The C2–C3 spin correlation in 2-chlorophenol from energy bounds alone

2-Chlorophenol, C₆H₅ClO, is the planar ring C(OH)–C(Cl)–CH–CH–CH–CH, numbered 1 to 6 in that order, with O7 on C1 and Cl8 on C2. The ring atoms lie on a circle in the yz plane, with z pointing from its centre to C1 and numbers increasing from +z towards +y, and outside bonds are radial (120° angles within substituents, O–H turned towards the next ring atom). It has C1–C2 = 1.41, C2–C3 = 1.40, C3–C4 = 1.40, C4–C5 = 1.40, C5–C6 = 1.40, C6–C1 = 1.40, C1–O7 = 1.34, C2–Cl8 = 1.75, O–H = 0.97 and C–H = 1.09 Å. Ĥ is the Coulomb Hamiltonian of 10 π electrons (56 more are frozen) in 8 orbitals: π₁² π₂² π₃² π₄² π₅² of Hartree–Fock (RHF) in cc-pVDZ, and the 3 virtual π combinations closest to the STO-3G space. Its rounded integrals define a finite-basis problem, not the continuum one. Energies are in mEh, with totals counted from E(RHF) = −764.503 Eh. The Fock levels are π₁ −606 (53% on O7), π₂ −518 (42% on Cl8), π₃ −469 (39% on Cl8), π₄ −344 (29% on C6), π₅ −319 (29% on C4), π₆ 216 (30% on C5), π₇ 233 (34% on C1) and π₈ 447. Percentages are uncertified weights of orbitals on atoms and, below, of vectors in excitations i → a of the RHF determinant (only the largest are listed).

ψ is the lowest of 1176 ¹A′ states (in Cs), and A is the C2–C3 spin correlation, the scalar product of the π spins on the two atoms. Operators are projected on these states. Atomic orbitals are the valence STO-3G functions, projected on the active orbitals and Löwdin-orthogonalized. Enclose ⟨A⟩ in ψ from the concavity of the lowest energy of Ĥ + λA, using a sharp floor under the second level and these trial states, found anew at each λ in fixed orbitals: configuration interaction truncated by excitation rank. Bounds are rounded outwards. Widths are taken from the printed bounds; other table entries, intermediate steps and diagnostics use unrounded values.

As exceptions, the worked example's bounds on ⟨A⟩, its δ, each λ* and ratios quoted in the text come from the printed numbers. The Ritz bound U is rounded up, and Temple's L down.

The RHF value is −0.161. A's spectrum lies between A₋ = −0.75 and A₊ = 0.25. With ψ as a trial state, the lowest ¹A′ level of Ĥ + λ(A + 0.16) obeys E₀(λ) ≤ E₀(0) + λ(⟨A⟩ + 0.16). So ⟨A⟩ is enclosed by a Ritz bound U ≥ E₀(0) and Temple's L = E − σ²/(β − E) ≤ E₀(±λ), where E and σ are a trial state's mean energy and spread. β is the second level (at λ = 0, 40% π₅ → π₆) rounded down, and is proved by an untimed Cholesky factorization after lifting the lowest state. λ is in mEh.

CISDT (466 functions) has U = −63.5. At λ = 200, L = −90.69 − 88.168²/(157 + 90.69) ≈ −122.1, so ⟨A⟩ ≥ −0.16 + (−122.1 + 63.5)/200 ≈ −0.46. At λ = −200, L = −63.16 − 60.625²/(167 + 63.16) ≈ −79.2, so ⟨A⟩ ≤ −0.16 + (−63.5 + 79.2)/200 ≈ −0.08.
λ | E | σ | β | L | ⟨A⟩
−1000 | −219.8 | 111 | −29 | −284.1 | ≤ 0.07
−500 | −101.6 | 74.3 | 143 | −124.2 | ≤ −0.03
−200 | −63.2 | 60.6 | 167 | −79.2 | ≤ −0.08
−100 | −60.2 | 61.5 | 169 | −76.7 | ≤ −0.02
−50 | −61.0 | 63.5 | 170 | −78.6 | ≤ 0.15
0 | −63.6 | 66.7 | 169 | −82.7 | –
50 | −67.8 | 70.9 | 168 | −89.2 | ≥ −0.68
100 | −73.7 | 76.0 | 166 | −97.9 | ≥ −0.51
200 | −90.7 | 88.2 | 157 | −122.1 | ≥ −0.46
500 | −175.7 | 129 | 82 | −240.1 | ≥ −0.52
1000 | −386.5 | 183 | −140 | −522.5 | ≥ −0.62

Summed over excited states, the uncertified curvature −E₀″(0) is χ = 2×0.218²/236 (40% π₅ → π₆) + 2×0.0670²/360 (45% π₅ → π₇) + 2×0.134²/376 (18% π₅ → π₈) + 2×0.0968²/737 (25% π₃ π₅ → π₆ π₇) + … ≈ 0.000733. If the uncertainty δ = U − L(0) = 19.2 and χ stayed constant, ±λ would give a width of 2δ/λ + χλ, which is least, 0.34, at λ* = √(38.4/0.000733) ≈ 230. Of the actual 0.38, rounding aside, about 53% comes from the errors of L, 38% from curvature and the rest from the error of U. Upper bounds E cannot replace L: doing so at λ = ±10 would claim [−0.2309, −0.2241], and miss the true −0.2345.

For each trial space, trying round λ in a range set by λ*, the excitation gap and A's spread, and with the width in units of 0.0737, the distance from RHF's −0.1608 to the uncertified true −0.2345:
trial | dimension | ms each | δ | λ* | best λ tried | lower | upper | width
RHF | 1 | <0.1 | 310 | 920 | 200, −500 | A₋ | A₊ | 14
CISD | 136 | 1 | 24 | 260 | ±200 | −0.50 | −0.04 | 6.2
CISDT | 466 | 12 | 19 | 230 | ±200 | −0.46 | −0.08 | 5.2
CISDTQ | 901 | 87 | 0.34 | 30 | ±20 | −0.261 | −0.210 | 0.69
CISDTQ5 | 1126 | 170 | 0.31 | 29 | ±20 | −0.259 | −0.212 | 0.64

From CISDT to CISDTQ5, δ shrinks 61-fold and the width 8.1-fold. The RHF value, −0.1608, is first excluded by CISDTQ, and CISDTQ5 proves that correlation in this space lowers ⟨A⟩ by 0.051 to 0.099. ⟨A⟩ is negative, as CISD is the first to prove.